Bound states of a network with four attractive vertices and one lead

The wires are BC, BD, CE, GI of length 1; AB, AH, DF, DG, FH, GJ of length 2. A half-infinite lead starts at E. A continuous ψ has the energy ∫ψ′² + Σαψ(vertex)², with α = −1 at A and B; α = −1/2 at C and J; α = 0 at G and I; α = 1 at E; α = 2 at D and H; α = 3 at F. Count the levels λ = −κ² below the continuum, and bound them.

Bounds on λ and κ are rounded outwards (lower ones down, upper ones up), and for the supersolution κ coth κℓ is rounded down and κ/sinh κℓ up. Percentages and factors come from the printed bounds, and are rounded up.

For given vertex values, named after the vertices, the least energy is approached with ψ linear on the wires and nearly constant on the leads:

3B²/2 + 3C²/2 + 4D² + 2E² + 4F² + 2G² + 3H² + I² − AB − AH − 2BC − 2BD − 2CE − DF − DG − FH − 2GI − GJ
= 2(E − C/2)² + (C − B)² + (I − G)² + (1/2)(B − A − 2D)² − (1/2)(A + 2D + H)² + 4(F − D/8 − H/8)² + (55/16)(H + 3D/11)² + (81/22)(D − 11G/81)² + (151/162)(G − 81J/151)² − (81/302)J².

With two negative squares, there are exactly two negative levels.

Cutting every wire at its midpoint lowers all levels, and forcing ψ = 0 at a vertex's neighbours raises the lowest. Either way, each attractive vertex is left at the centre of a star, whose κ solves one equation.

vertex | cut star | pinned star
A | κ[2 tanh(κ)] = 1, κ ≤ 0.772 | unbound: Σ1/ℓ = 1 ≥ 1
B | κ[2 tanh(κ/2) + tanh(κ)] = 1, κ ≤ 0.745 | unbound: Σ1/ℓ = 5/2 ≥ 1
C | κ[2 tanh(κ/2)] = 1/2, κ ≤ 0.723 | unbound: Σ1/ℓ = 2 ≥ 1/2
J | κ[tanh(κ)] = 1/2, κ ≤ 0.772 | unbound: Σ1/ℓ = 1/2 ≥ 1/2

So λ₁ ≥ −0.596. No pinned star binds, though the network does.

For given vertex values, the least energy plus κ²∫ψ² is a quadratic form. Its matrix Q has the diagonal α + κ×(leads) + Σκ coth κℓ and the off-diagonals −κ/sinh κℓ. At κ = 0.49, (κ coth κℓ, κ/sinh κℓ) is (1.078, 0.962) for ℓ = 1; (0.650, 0.429) for ℓ = 2. Rounded down and applied to (51, 28, 21, 8, 8, 2, 15, 7, 14, 43), Q gives

A: 0.300×51 − 0.429×(28 + 7) = 0.285
B: 1.806×28 − 0.429×51 − 0.962×(21 + 8) = 0.791
C: 1.656×21 − 0.962×(28 + 8) = 0.144
D: 4.378×8 − 0.962×28 − 0.429×(2 + 15) = 0.795
E: 2.568×8 − 0.962×21 = 0.342
F: 4.300×2 − 0.429×(8 + 7) = 2.165
G: 2.378×15 − 0.429×(8 + 43) − 0.962×14 = 0.323
H: 3.300×7 − 0.429×(51 + 2) = 0.363
I: 1.078×14 − 0.962×15 = 0.662
J: 0.150×43 − 0.429×15 = 0.015

Such a positive vector with no negative row (a supersolution) makes Q positive semidefinite, so λ₁ ≥ −0.2401. In general Q has one negative pivot for each level below −κ². Take the pivots from A to J.

At κ = 0.48 they are 0.290, 1.16, 0.850, 2.81, 1.17, 4.21, 2.28, 0.675, 0.648, 0.0029, and at 0.479 the negative one is J's −0.00048, so −0.23040 ≤ λ₁ ≤ −0.22944.
At κ = 0.454 they are 0.261, 1.03, 0.731, 2.30, 0.623, 4.10, 2.16, −5.21, 0.671, 0.00093, and at 0.453 the negative ones are H's −6.0 and J's −0.00026, so −0.20612 ≤ λ₂ ≤ −0.20520.

Against those upper bounds, κ² of the deepest cut stars overstates the binding energies by at most a factor of 2.6 and a factor of 3.0, and the supersolution, with κ set just above the numerical ground state's, overstates the first by at most 4.7%.